Cutting a wheel with 6 spokes into fragments: lower bounds in the Hubbard model

The seven sites have one orbital each, and the 12 bonds are 1–2–…–7, 1–6, 1–7, 2–7, 3–7, 4–7 and 5–7. The Hamiltonian is H = −t Σ hᵢⱼ + U Σ nᵢ↑nᵢ↓, where hᵢⱼ = Σσ (c†ᵢσ cⱼσ + h.c.) hops along a bond. Here t = −1 and U = 3, so energies are in units of |t|.

We bound E₀, the lowest energy of this finite lattice model with four electrons, using interacting pieces of at most four sites.

Bounds are rounded outwards (lower ones down, upper ones up, after a tiny safety margin that can shift even round values), unless marked “about”. Gaps and percentages come from the printed numbers.

From above, the best determinant found, with Sᶻ = 2, gives −5.645 and a Lanczos vector of spin 1 over 441 determinants gives E₀ ≤ −5.922, with a hopping energy of −6.33. For a lower bound, put xᵢ = nᵢ − 1 and qᵢ = xᵢ²/2. Since Σxᵢ = −3, the on-site terms equal 3Σqᵢ − 4.5, and any multiple μ(Σxᵢ + 3) can be subtracted. If H is cut into pieces, E₀ is at least the sum of their lowest eigenvalues, each taken over all electron numbers N and spins S (Anderson's bound).

Start with the connected triples. Each term is shared equally among those of the 21 pieces that contain it. Here μ = −3.6, which leaves a constant of 6.3. Like pieces share a row.

piece | how many | N, S | energy ≥
(1/3)(h₁₂ + h₂₃) + 0.375(q₁ + q₂ + q₃) + 0.45(x₁ + x₂ + x₃) | 6 | 2, 0 | −1.088
(1/3)h₁₂ + 0.2(h₁₇ + h₂₇) + 0.375(q₁ + q₂) + 0.2q₇ + 0.45(x₁ + x₂) + 0.24x₇ | 6 | 1, 1/2 | −0.736
0.2(h₁₇ + h₃₇) + 0.375(q₁ + q₃) + 0.2q₇ + 0.45(x₁ + x₃) + 0.24x₇ | 9 | 2, 0 | −0.755

So E₀ ≥ 6.3 − 6×1.088 − 6×0.736 − 9×0.755 = −11.439. The pieces' ground states disagree: ⟨h₁₇⟩ is −1.38 in {1, 3, 7} but 0.00 in {1, 6, 7} (the symmetry-averaged trial state has −0.37), and ⟨q₇⟩ is 0.220 in {1, 3, 7} but 0.500 in {5, 6, 7} (the trial state has 0.146). Moving a little of a term to the piece where it contributes the higher energy raises the sum.

The next table tunes the shares, then adds a free-electron piece that spans the whole graph (its minimum is −Σ|one-electron levels|), and then lets overlapping pieces trade terms Sᵢ·Sⱼ, xᵢxⱼ and longer hops that cancel in the sum. Each entry has its own tuned μ.

pieces | how many | sites in each | equal | tuned | free piece | trades | gap/hopping energy | seconds
bonds | 12 | 2 | −13.62 | −13.31 | −6.90 | −6.90 | 15% | 0.2
connected triples | 21 | 3 | −11.43 | −7.54 | −6.84 | −6.74 | 13% | 0.8
triangles | 6 | 3 | −7.65 | −7.65 | −6.84 | −6.84 | 15% | 0.2
connected sets of four | 26 | 4 | −9.34 | −6.90 | −6.67 | −6.55 | 9.9% | 1.4
fused triangles (joined in pairs where they share a bond) | 6 | 4 | −7.70 | −6.90 | −6.67 | −6.59 | 11% | 0.2

For the connected sets of four, the three steps remove 71%, 7% and 4% of the equal shares' gap. Without the free piece, the tuned bonds, connected triples and triangles do worse than simply dropping U, which gives about −7.29.

Here is a whole certificate on the fused triangles, with the shares from the column “trades” rounded. Here μ = −2.29, which leaves a constant of 2.37. Copies are images under the symmetries of H. A piece's slack is its mean in the symmetry-averaged trial state less its bound.

piece | copies | N, S | energy ≥ | slack
0.27(h₁₂ + h₂₃) + 0.05h₁₃ + 0.18(h₁₇ + h₃₇) + 0.3h₂₇ + 0.74(q₁ + q₃) + 1.52q₂ + 0.5q₇ + 0.45(x₁ + x₃) + 0.99x₂ + 0.28x₇ + 0.05(x₁x₇ + x₃x₇) − 0.1x₂x₇ − 0.07(S₁·S₇ + S₃·S₇) + 0.14S₂·S₇ | 6 | 2, 0 | −0.792 | 0.088
0.46(h₁₂ + h₁₆ + h₂₃ + h₃₄ + h₄₅ + h₅₆) − 0.05(h₁₃ + h₁₅ + h₂₄ + h₂₆ + h₃₅ + h₄₆) + 0.34(h₁₇ + h₂₇ + h₃₇ + h₄₇ + h₅₇ + h₆₇) + 0.4(x₁ + x₂ + x₃ + x₄ + x₅ + x₆) + 0.61x₇ | 1 | free | −4.291 | 0.224

So E₀ ≥ 2.37 − 6×0.792 − 4.291 = −6.673. The slacks of all copies add up to 0.752, which is this certificate's gap up to rounding, and 70% of that lies in the piece on {1, 2, 3, 7} and its images. The best entry in the table of all the cuts gives −6.55 ≤ E₀ ≤ −5.922.